Beyond T2 with three-electron density matrices: HAsPH with its H1–P–As–H2 dihedral at 150°, (6e, 6o)

The model geometry is planar Cs, with these bond lengths in Å: As–P 2.13; P–H1 1.44; As–H2 1.53. Angles: H1–P–As 93°, H2–As–P 93°. Dihedral: H1–P–As–H2 180°. From there the two halves turn rigidly about As–P, until the dihedral H1–P–As–H2 is 150°. H is the Coulomb Hamiltonian of 6 electrons in the 6 natural orbitals of a singlet CASSCF/def2-SVP solution, with 22 inner orbitals kept full. This finite model is defined by its integrals in double precision, and its lower bounds say nothing about the continuum.

Orbitals (main atomic weights):
1: σ(As–P, As–H2); As 4p 52%, H2 1s 25%
2: σ(As–P, As–H2); As 4p 44%, P 3p 29%
3: π(As–P); P 3p 50%, As 4p 49%
4: π*(As–P); As 4p 50%, P 3p 49%
5: σ*(As–P); As 4p 50%, P 3p 29%
6: σ*(As–H2); As 4p 34%, H2 1s 34%

The determinant Φ with occupations |222000⟩ lies at −2575.6772 hartree. E is H's lowest singlet eigenvalue, in millihartree (mEh) from there, and −E will be called the correlation energy. How much of the gap that the two-electron conditions leave do the four three-electron conditions close, and which of them matter?

Energy bounds are rounded outwards (lower ones down, upper ones up). The gaps and percentages that follow come from the printed numbers.

⟨H⟩ is linear in the one- and two-electron density matrices (the moments), so its minimum under conditions that every state obeys is a lower bound, here certified in interval arithmetic. The minimizing moments are called the optimum. With annihilators a, occupations n = a†a and their total N, ⟨B†B⟩ ≥ 0 for any linear combination B of monomials aa (D), a†a† (Q) or a†a (G). For aaa (T1) or a†aa (T2), the three-electron terms cancel in ⟨B†B + BB†⟩ ≥ 0. The moments are spin-invariant, and obey the sum rules ⟨X(N − 6)⟩ = ⟨XS_z⟩ = 0 for X = 1 or a†a.

Full CI (175 singlet functions) gives a state Ψ with the leading weights |222000⟩ 0.904, |220200⟩ 0.059, |211110⟩ 0.0081, |112011⟩ 0.0058, |022002⟩ 0.0036, |202020⟩ 0.0035. Ψ proves E ≤ −66.3208 and is numerically exact, so a lower bound's gap to that is its own slack. With two-electron moments alone:
conditions | E ≥ | gap | gap over −E | seconds
DQG | −69.96 | 3.6392 | 5.5% | 0.2
DQG+T1 | −67.258 | 0.9372 | 1.4% | 0.3
DQG+T1+T2 | −66.4355 | 0.1147 | 0.17% | 1.6

T1 and T2 each ask only that a sum of two squares be positive. With three-electron moments as further unknowns, each square can be held positive alone: ⟨B†B⟩ ≥ 0 for B of type aaa (D3) and a†a†a† (Q3), which add up to T1, and a†aa (E3) and a†a†a (F3), which add up to T2. The sum rules, now also with X = a†a†aa, tie the 20 electron triples to the 15 pairs. The unknowns grow from 372 to 3,067, and the new conditions are matrices of these sizes.
operators | size
D3, Q3, spin 1/2 | 70
D3, Q3, spin 3/2 | 20
E3, F3, spin 1/2 | 216
E3, F3, spin 3/2 | 90

Each line below adds some of them to DQG+T1+T2. An eigenvalue is the least value of a condition's mean square over B with coefficients of norm 1, and the last column has those below −10⁻⁵ of the conditions left out, at the optimum found. That optimum is uncertified. Its three-electron moments do not enter ⟨H⟩ and need not be unique, so one violated inequality can sometimes be mended at no cost, even where the whole condition cannot.
added | E ≥ | gap over −E | share of the DQG+T1+T2 gap closed | seconds | eigenvalues
D3 and Q3 | −66.4353 | 0.17% | 0.2% | 24 | E3 −0.0024, F3 −0.0027
E3 | −66.3285 | 0.012% | 93% | 26 | Q3 −0.00043, F3 −0.00053
F3 | −66.3308 | 0.015% | 91% | 27 | D3 −0.00046, E3 −0.00062
E3 and F3 | −66.3224 | 0.0024% | 99% | 30 | –
all four | −66.3223 | 0.0023% | 99% | 33 | –

With D3 and Q3, the optimum violates F3, for example on orbitals 1, 2 [σ(As–P, As–H2)] and 3 [π(As–P)]. Take B₁ = a†₂↑a†₃↑a₃↓ and B₂ = a†₁↑a†₃↑a₃↓.
rounded mean of | Ψ | optimum
B₁†B₁ = (1−n₂↑)(1−n₃↑)n₃↓ = n₃↓ − n₂↑n₃↓ − n₃↑n₃↓ + n₂↑n₃↑n₃↓ | 0.00114 | 0.00127
B₂†B₂ = (1−n₁↑)(1−n₃↑)n₃↓ | 0.00075 | 0.00069
B₁†B₂ = −(1−n₃↑)n₃↓a†₁↑a₂↑ | 0.00081 | 0.00107
In the last column the cross term's size exceeds the Cauchy–Schwarz limit √(0.00127×0.00069) = 0.00094. For B = B₁ − B₂, ⟨B†B⟩ = 0.00127 + 0.00069 − 2×0.00107 = −0.00018, against 0.00027 in Ψ. T2 lets this pass, because the optimum's ⟨BB†⟩ is about 0.015, which makes up for it. Imposing this 2×2 block alone gains next to nothing.

The optima can be compared with Ψ. In this selection, n with no arrow counts both spins, and S is an orbital's spin.
rounded mean of | Ψ | all four | DQG+T1+T2 | DQG
n₁ | 1.974 | 1.974 | 1.973 | 1.970
n₂ | 1.968 | 1.968 | 1.968 | 1.965
n₃ | 1.862 | 1.862 | 1.862 | 1.851
n₄ | 0.139 | 0.139 | 0.138 | 0.150
n₅ | 0.030 | 0.030 | 0.031 | 0.034
n₆ | 0.028 | 0.028 | 0.028 | 0.029
a†₄↑a†₄↓a₃↓a₃↑ | −0.236 | −0.236 | −0.236 | −0.248
a†₆↑a†₆↓a₁↓a₁↑ | −0.063 | −0.063 | −0.063 | −0.080
a†₅↑a†₅↓a₂↓a₂↑ | −0.063 | −0.063 | −0.063 | −0.079
S₃·S₄ | −0.009 | −0.009 | −0.008 | −0.007
S₁·S₂ | −0.007 | −0.007 | −0.007 | −0.005

So −66.3223 ≤ E ≤ −66.3208. The three-electron conditions divide the gap by about 0.1147/0.0015 = 76, for 21 times the run time.